Rotating before bounding: the transverse-field Ising model on an open chain of four sites

Each site has a spin ½ with Pauli matrices X, Y, Z, and a string is a product of these. Enclose the lowest eigenvalue E₀ of
  (a) H = −2Z₁Z₂ − 3Z₂Z₃ − 2Z₃Z₄ − 3X₁ − 3X₂ − 3X₃ − 3X₄
  (b) H = −Z₁Z₂ − 3Z₂Z₃ − Z₃Z₄ − 2X₁ − 2X₂ − 2X₃ − 2X₄
  (c) H = −Z₁Z₂ − Z₂Z₃ − 4Z₃Z₄ − 3X₁ − X₂ − 3X₃ − X₄

Bounds, including intermediate ones, are rounded outwards (lower ones down, upper ones up). Percentages come from the rounded numbers as printed.

(a) A sum Σ aP of mutually anticommuting strings squares to Σ a², so it is at least −√(Σ a²). Splitting the terms into such groups,
  −3X₂ − 2Z₁Z₂ ≥ −√(9 + 4) = −√13
  −3X₃ − 3Z₂Z₃ ≥ −√(9 + 9) = −3√2
  −3X₄ − 2Z₃Z₄ ≥ −√(9 + 4) = −√13
  −3X₁ ≥ −3
and E₀ ≥ −3 − 3√2 − 2√13 ≥ −14.4538.

A unitary U = exp(iθG/2) keeps the spectrum but changes this bound, so G and θ can be chosen to improve it. A string P that anticommutes with G becomes U†PU = cP + i·sPG, where c = cos θ and s = sin θ. G = Y₂Z₃ with c = 0.6, s = 0.8 sends
  −2Z₁Z₂ → −1.2Z₁Z₂ − 1.6Z₁X₂Z₃, −3Z₂Z₃ → −1.8Z₂Z₃ − 2.4X₂, −3X₂ → −1.8X₂ + 2.4Z₂Z₃, −3X₃ → −1.8X₃ − 2.4Y₂Y₃
and gives H′ = −1.2Z₁Z₂ − 1.6Z₁X₂Z₃ + 0.6Z₂Z₃ − 4.2X₂ − 2Z₃Z₄ − 3X₁ − 1.8X₃ − 2.4Y₂Y₃ − 3X₄.

Grouping again,
  −3X₁ − 1.6Z₁X₂Z₃ ≥ −3.4
  −4.2X₂ − 1.2Z₁Z₂ − 2.4Y₂Y₃ ≥ −4.984
  −1.8X₃ + 0.6Z₂Z₃ ≥ −1.898
  −3X₄ − 2Z₃Z₄ ≥ −3.606
so E₀ ≥ −13.888.

For an upper bound, use the original H and start from the state with X₁ = X₂ = X₃ = X₄ = 1. Apply U in turn for
  G = Y₂Z₃, c₁ = 15/17, s₁ = 8/17
  G = Z₃Y₄, c₂ = 12/13, s₂ = 5/13
  G = Y₁Z₂, c₃ = 12/13, s₃ = 5/13
Only products of the fixed strings have nonzero means in the starting state, so ⟨Z₁Z₂⟩ = s₃ = 5/13, ⟨Z₂Z₃⟩ = s₁ = 8/17, ⟨Z₃Z₄⟩ = s₂ = 5/13, ⟨X₁⟩ = c₃ = 12/13, ⟨X₂⟩ = c₁c₃ = 180/221, ⟨X₃⟩ = c₁c₂ = 180/221, ⟨X₄⟩ = c₂ = 12/13. This gives ⟨H⟩ = −2·(5/13) − 3·(8/17) − 2·(5/13) − 3·(12/13) − 3·(180/221) − 3·(180/221) − 3·(12/13) = −2956/221 ≤ −13.3755.

Hence −13.888 ≤ E₀ ≤ −13.3755, a gap of 3.8% of the trial energy's depth below the spectrum's mean (at 0). Numerically (uncertified) E₀ ≈ −13.4267, so the lower bound has 90% of the slack.

(b) Grouping the terms,
  −2X₂ − Z₁Z₂ ≥ −√(4 + 1) = −√5
  −2X₃ − 3Z₂Z₃ ≥ −√(4 + 9) = −√13
  −2X₄ − Z₃Z₄ ≥ −√(4 + 1) = −√5
  −2X₁ ≥ −2
and E₀ ≥ −2 − 2√5 − √13 ≥ −10.0777.

G = Y₂Z₃ with c = 0.6, s = 0.8 sends
  −Z₁Z₂ → −0.6Z₁Z₂ − 0.8Z₁X₂Z₃, −3Z₂Z₃ → −1.8Z₂Z₃ − 2.4X₂, −2X₂ → −1.2X₂ + 1.6Z₂Z₃, −2X₃ → −1.2X₃ − 1.6Y₂Y₃
and gives H′ = −0.6Z₁Z₂ − 0.8Z₁X₂Z₃ − 0.2Z₂Z₃ − 3.6X₂ − Z₃Z₄ − 2X₁ − 1.2X₃ − 1.6Y₂Y₃ − 2X₄.

Grouping again,
  −2X₁ − 0.8Z₁X₂Z₃ ≥ −2.155
  −3.6X₂ − 0.6Z₁Z₂ − 1.6Y₂Y₃ ≥ −3.985
  −1.2X₃ − 0.2Z₂Z₃ ≥ −1.217
  −2X₄ − Z₃Z₄ ≥ −2.237
so E₀ ≥ −9.594.

For an upper bound, use the original H and start from the state with X₁ = X₂ = X₃ = X₄ = 1. Apply U in turn for
  G = Y₂Z₃, c₁ = 4/5, s₁ = 3/5
  G = Z₃Y₄, c₂ = 24/25, s₂ = 7/25
  G = Y₁Z₂, c₃ = 24/25, s₃ = 7/25
Then ⟨Z₁Z₂⟩ = s₃ = 7/25, ⟨Z₂Z₃⟩ = s₁ = 3/5, ⟨Z₃Z₄⟩ = s₂ = 7/25, ⟨X₁⟩ = c₃ = 24/25, ⟨X₂⟩ = c₁c₃ = 96/125, ⟨X₃⟩ = c₁c₂ = 96/125, ⟨X₄⟩ = c₂ = 24/25. This gives ⟨H⟩ = −7/25 − 3·(3/5) − 7/25 − 2·(24/25) − 2·(96/125) − 2·(96/125) − 2·(24/25) = −9.272.

Hence −9.594 ≤ E₀ ≤ −9.272, a gap of 3.5% of the trial energy's depth below the spectrum's mean (at 0). Numerically E₀ ≈ −9.2953, so the lower bound has 93% of the slack.

(c) Grouping the terms,
  −3X₁ − Z₁Z₂ ≥ −√(9 + 1) = −√10
  −X₂ − Z₂Z₃ ≥ −√(1 + 1) = −√2
  −3X₃ − 4Z₃Z₄ ≥ −√(9 + 16) = −5
  −X₄ ≥ −1
and E₀ ≥ −6 − √2 − √10 ≥ −10.5765.

G = Y₃Z₄ with c = 0.6, s = 0.8 sends
  −Z₂Z₃ → −0.6Z₂Z₃ − 0.8Z₂X₃Z₄, −4Z₃Z₄ → −2.4Z₃Z₄ − 3.2X₃, −3X₃ → −1.8X₃ + 2.4Z₃Z₄, −X₄ → −0.6X₄ − 0.8Y₃Y₄
and gives H′ = −Z₁Z₂ − 0.6Z₂Z₃ − 0.8Z₂X₃Z₄ − 5X₃ − 3X₁ − X₂ − 0.6X₄ − 0.8Y₃Y₄.

Grouping again,
  −3X₁ − Z₁Z₂ ≥ −3.163
  −X₂ − 0.8Z₂X₃Z₄ ≥ −1.281
  −5X₃ − 0.6Z₂Z₃ − 0.8Y₃Y₄ ≥ −5.1
  −0.6X₄ ≥ −0.6
so E₀ ≥ −10.144.

For an upper bound, use the original H and start from the state with X₁ = X₂ = X₃ = X₄ = 1. Apply U in turn for
  G = Z₃Y₄, c₁ = 21/29, s₁ = 20/29
  G = Y₂Z₃, c₂ = 24/25, s₂ = 7/25
  G = Y₁Z₂, c₃ = 24/25, s₃ = 7/25
Then ⟨Z₁Z₂⟩ = s₃ = 7/25, ⟨Z₂Z₃⟩ = s₂ = 7/25, ⟨Z₃Z₄⟩ = s₁ = 20/29, ⟨X₁⟩ = c₃ = 24/25, ⟨X₂⟩ = c₂c₃ = 576/625, ⟨X₃⟩ = c₁c₂ = 504/725, ⟨X₄⟩ = c₁ = 21/29. This gives ⟨H⟩ = −7/25 − 7/25 − 4·(20/29) − 3·(24/25) − 576/625 − 3·(504/725) − 21/29 ≤ −9.9298.

Hence −10.144 ≤ E₀ ≤ −9.9298, a gap of 2.2% of the trial energy's depth below the spectrum's mean (at 0). Numerically E₀ ≈ −10.0069, so the lower bound has 64% of the slack.